Anticommutation bounds for the Kitaev–Ising model on a 14-site fragment of the honeycomb lattice

With Pauli matrices X, Y, Z on 14 sites, H is the sum of
−ZᵢZⱼ − 4XᵢXⱼ on i–j = 1–3, 5–6, 7–9, 8–10, 11–13
−ZᵢZⱼ − 4YᵢYⱼ on i–j = 2–4, 3–5, 6–8, 9–11, 10–12, 13–14
−5ZᵢZⱼ on i–j = 1–2, 4–6, 5–7, 9–10, 12–14
Bound its lowest eigenvalue E₀.

Bounds, including those on the stars' eigenvalues, are rounded outwards (lower ones down, upper ones up). Percentages come from the printed bounds.

The 27 terms alone give E₀ ≥ −11×1 − 11×4 − 5×5 = −80. If strings P anticommute in pairs, (Σ cP)² = Σ c². Split H into such groups, and add up their minima:
  −4X₁X₃ − 5Z₁Z₂ ≥ −√41
  −4X₅X₆ − 4Y₃Y₅ − 5Z₅Z₇ ≥ −√57
  −4X₇X₉ − 4Y₉Y₁₁ − 5Z₉Z₁₀ ≥ −√57
  −4X₈X₁₀ − 4Y₆Y₈ ≥ −√32
  −4X₁₁X₁₃ − 4Y₁₃Y₁₄ ≥ −√32
  −4Y₂Y₄ − 5Z₄Z₆ ≥ −√41
  −4Y₁₀Y₁₂ − 5Z₁₂Z₁₄ ≥ −√41
  the 11 terms left, one by one, ≥ −11
So E₀ ≥ −11×1 − 3×√41 − 2×√57 − 2×√32 ≥ −56.623.

Halving some terms between two groups does better:
  −2X₁X₃ − Z₃Z₅ ≥ −√5
  −2X₁X₃ − 2.5Z₁Z₂ ≥ −√10.25
  −2X₅X₆ − 4Y₃Y₅ − 5Z₅Z₇ ≥ −√45
  −2X₅X₆ − 4Y₆Y₈ − 5Z₄Z₆ ≥ −√45
  −4X₇X₉ − 4Y₉Y₁₁ − 2.5Z₉Z₁₀ ≥ −√38.25
  −4X₈X₁₀ − 4Y₁₀Y₁₂ − 2.5Z₉Z₁₀ ≥ −√38.25
  −2X₁₁X₁₃ − Z₉Z₁₁ ≥ −√5
  −2X₁₁X₁₃ − Z₁₃Z₁₄ ≥ −√5
  −4Y₂Y₄ − 2.5Z₁Z₂ ≥ −√22.25
  −4Y₁₃Y₁₄ − 5Z₁₂Z₁₄ ≥ −√41
  the 8 terms left, one by one, ≥ −8
So E₀ ≥ −8×1 − 3×√5 − √10.25 − 2×√45 − 2×√38.25 − √22.25 − √41 ≥ −54.816.

Or split H into stars, each with half of each of one site's bonds. Their lowest eigenvalues are at least −3.702 for {1,2,4,7,12,14}, −3.373 for {3,8,11,13} and −4.624 for {5,6,9,10}, so E₀ ≥ −54.2.

From above, take a stabilizer state with Z₁Z₃ = Z₅Z₆ = Z₇Z₉ = Z₈Z₁₀ = Z₁₁Z₁₃ = X₁₁X₁₃ = Z₂Z₄ = Z₃Z₅ = Z₆Z₈ = Z₁₀Z₁₂ = Z₁Z₂ = Z₅Z₇ = Z₁₂Z₁₄ = +1. Then Z₄Z₆ = Z₁Z₃·Z₅Z₆·Z₂Z₄·Z₃Z₅·Z₁Z₂ = +1 and Z₉Z₁₀ = Z₅Z₆·Z₇Z₉·Z₈Z₁₀·Z₆Z₈·Z₅Z₇ = +1. The other 12 terms average 0, as each anticommutes with one of these (X₁X₃ with Z₃Z₅, X₅X₆ with Z₃Z₅, X₇X₉ with Z₅Z₇, X₈X₁₀ with Z₆Z₈, Y₂Y₄ with Z₁Z₂, Y₃Y₅ with Z₁Z₃, Y₆Y₈ with Z₅Z₆, Z₉Z₁₁ with X₁₁X₁₃, …). So E₀ ≤ −5×5 − 4 − 9×1 = −38.

A Lanczos vector on 16,384 states certifies E₀ ≤ −47.93097. Relative to that upper bound, the groups are 14% off, the stars 13% and the stabilizer state 21%. A moment bound minimizes ⟨H⟩ requiring only ⟨O†O⟩ ≥ 0, for O in the span of 1 and:
  the 42 single Paulis (155 moments after symmetry): no gain over −80
  the 27 terms, knowing only which anticommute (Lovász): E₀ ≥ −52.868, 10% off
  the terms, with their true products (340 moments): E₀ ≥ −52.868, 10% off
  + all strings on a site or bond (1183 moments, 0.7 s): E₀ ≥ −49.749, 3.8% off
  + products of touching terms (2387 moments, 5 s): E₀ ≥ −48.555, 1.3% off

Uncertified means of each type of term:
term | Lovász | last relaxation | a ground state
ZZ on 1–3, 5–6, 7–9, … | 0.805 | 0.743 | 0.771
XX | 0.628 | 0.546 | 0.515
ZZ on 2–4, 3–5, 6–8, … | 0.748 | 0.707 | 0.728
YY | 0.597 | 0.499 | 0.474
ZZ on 1–2, 4–6, 5–7, … | 0.698 | 0.708 | 0.722